Shooting with a truncated series for an octic potential in two dimensions

(a) A particle in two dimensions has H = −∇² + V with V = 4r⁸ (ħ²/2m = 1). E₀ is its lowest energy. Enclose E₀ with a few terms of a Taylor series.
(b) E₀ is its lowest energy with angular momentum ℓ = 1. The rest is as in (a).

(a) The ground state has no node, so work among radial states. Here ∇²ψ = ψ″ + ψ′/r, with weight r.

Solve (H − E)Pφ = 0 by a series P = Σcₙrⁿ with c₀ = 1, and cut it off, leaving (H − E)Pφ = Rφ. If P > 0 and R ≥ 0, Barta's inequality gives E₀ ≥ E. If R ≤ 0 up to a first zero of P, then Pφ cut off there is a trial state, and E₀ ≤ E.

With E = 3 and φ = e^(−2r²), n²cₙ = (8n − 11)cₙ₋₂ − 16cₙ₋₄ + 4cₙ₋₁₀. So c₂ = 5/4 and c₄ = (105/4 − 16)/16 = 41/64. Stopping there,
  P = 41r⁴/64 + 5r²/4 + 1 > 0
  R = 41r¹²/16 + 5r¹⁰ + 4r⁸ − 41r⁶/4 + 237r⁴/64 = r⁴(r² − 1/2)²(41r⁴/16 + 121r²/16 + 19641/1984) + (507/496)r⁴(r² − 57/52)² ≥ 0
so E₀ ≥ 3.

With E = 9/2 and φ = e^(−3r²/2), n²cₙ = (6n − 21/2)cₙ₋₂ − 9cₙ₋₄ + 4cₙ₋₁₀. So c₂ = (3/2)/4 = 3/8, c₄ = (81/16 − 9)/16 = −63/256 and c₆ = (−3213/512 − 27/8)/36 = −549/2048. Stopping there,
  P(3/2) = 1 + 27/32 − 5103/4096 − 400221/131072 < 0
  −R = 549r¹⁴/512 + 63r¹²/64 − 3r¹⁰/2 − 13133r⁸/2048 + 32103r⁶/4096 = r⁶(r² − 1)²(549r⁴/512 + 801r²/256 + 1375/512) + r⁶(r² − 2)² + r⁶(4719/4096 − 349r²/2048) ≥ 0 up to r = 3/2
so E₀ ≤ 9/2 = 4.5.

With E = 4 and φ = e^(−2r²), n²cₙ = (8n − 12)cₙ₋₂ − 16cₙ₋₄ + 4cₙ₋₁₀. So c₂ = 4/4 = 1, c₄ = (20 − 16)/16 = 1/4, c₆ = (9 − 16)/36 = −7/36 and c₈ = (−91/9 − 4)/64 = −127/576. Stopping there,
  P(2) = 1 + 4 + 4 − 112/9 − 508/9 < 0
  −R = 127r¹⁶/144 + 7r¹⁴/9 − r¹² − 271r¹⁰/36 + 1135r⁸/144 = r¹⁰(r² − 4/3)²(127r²/144 + 169/54) + (52/9)r⁸(r² − 7/6)² + 379r¹⁰/972 + 23r⁸/1296 ≥ 0 up to r = 2
so E₀ ≤ 4.

So 3.00 ≤ E₀ ≤ 4.00, a gap of 27% of the zero-point energy. Numerically (uncertified) E₀ ≈ 3.733. On the same scale the lower bound misses it by 20%, and the upper bounds 4.50 and 4.00 by 21% and 7.2%.

(b) Writing ψ = re^(iθ)f(r) makes f a radial function in 4 dimensions, with ∇²f = f″ + 3f′/r and weight r³.

With E = 8 and φ = e^(−r²), n(n + 2)cₙ = (4n − 8)cₙ₋₂ − 4cₙ₋₄ + 4cₙ₋₁₀. So c₂ = 0/8 = 0, c₄ = (−4)/24 = −1/6, c₆ = (−8/3)/48 = −1/18, c₈ = (−4/3 + 2/3)/80 = −1/120 and c₁₀ = (−4/15 + 2/9 + 4)/120 = 89/2700. Stopping there,
  P = 89r¹⁰/2700 − r⁸/120 − r⁶/18 − r⁴/6 + 1 = (r² − 2)²(89r⁶/2700 + 667r⁴/5400 + r²/4 + 1/4) + 17r⁶/300 + 241r⁴/2700 > 0
  R = 89r¹⁸/675 − r¹⁶/30 − 2r¹⁴/9 − 539r¹²/675 + 73r¹⁰/54 = r¹⁰(r² − 3/2)²(89r⁴/675 + 163r²/450 + 511/900) + 97r¹²/1080 + 803r¹⁰/10800 ≥ 0
so E₀ ≥ 8.

With E = 11 and φ = e^(−3r²/2), n(n + 2)cₙ = (6n − 11)cₙ₋₂ − 9cₙ₋₄ + 4cₙ₋₁₀. So c₂ = 1/8 and c₄ = (13/8 − 9)/24 = −59/192. Stopping there,
  P(2) = 1 + 1/2 − 59/12 < 0
  −R = 59r¹²/48 − r¹⁰/2 − 4r⁸ − 177r⁶/64 + 1691r⁴/192 = r⁶(r² − 8/5)²(59r²/48 + 103/30) + (96/25)r⁴(r² − 3/2)² + r⁴(803/4800 − 839r²/24000) ≥ 0 up to r = 2
so E₀ ≤ 11.

So 8.00 ≤ E₀ ≤ 11.00, a gap of 33% of the height above the bottom of the well. Numerically (uncertified) E₀ ≈ 9.202. On the same scale the lower bound misses it by 13%, and the upper by 20%.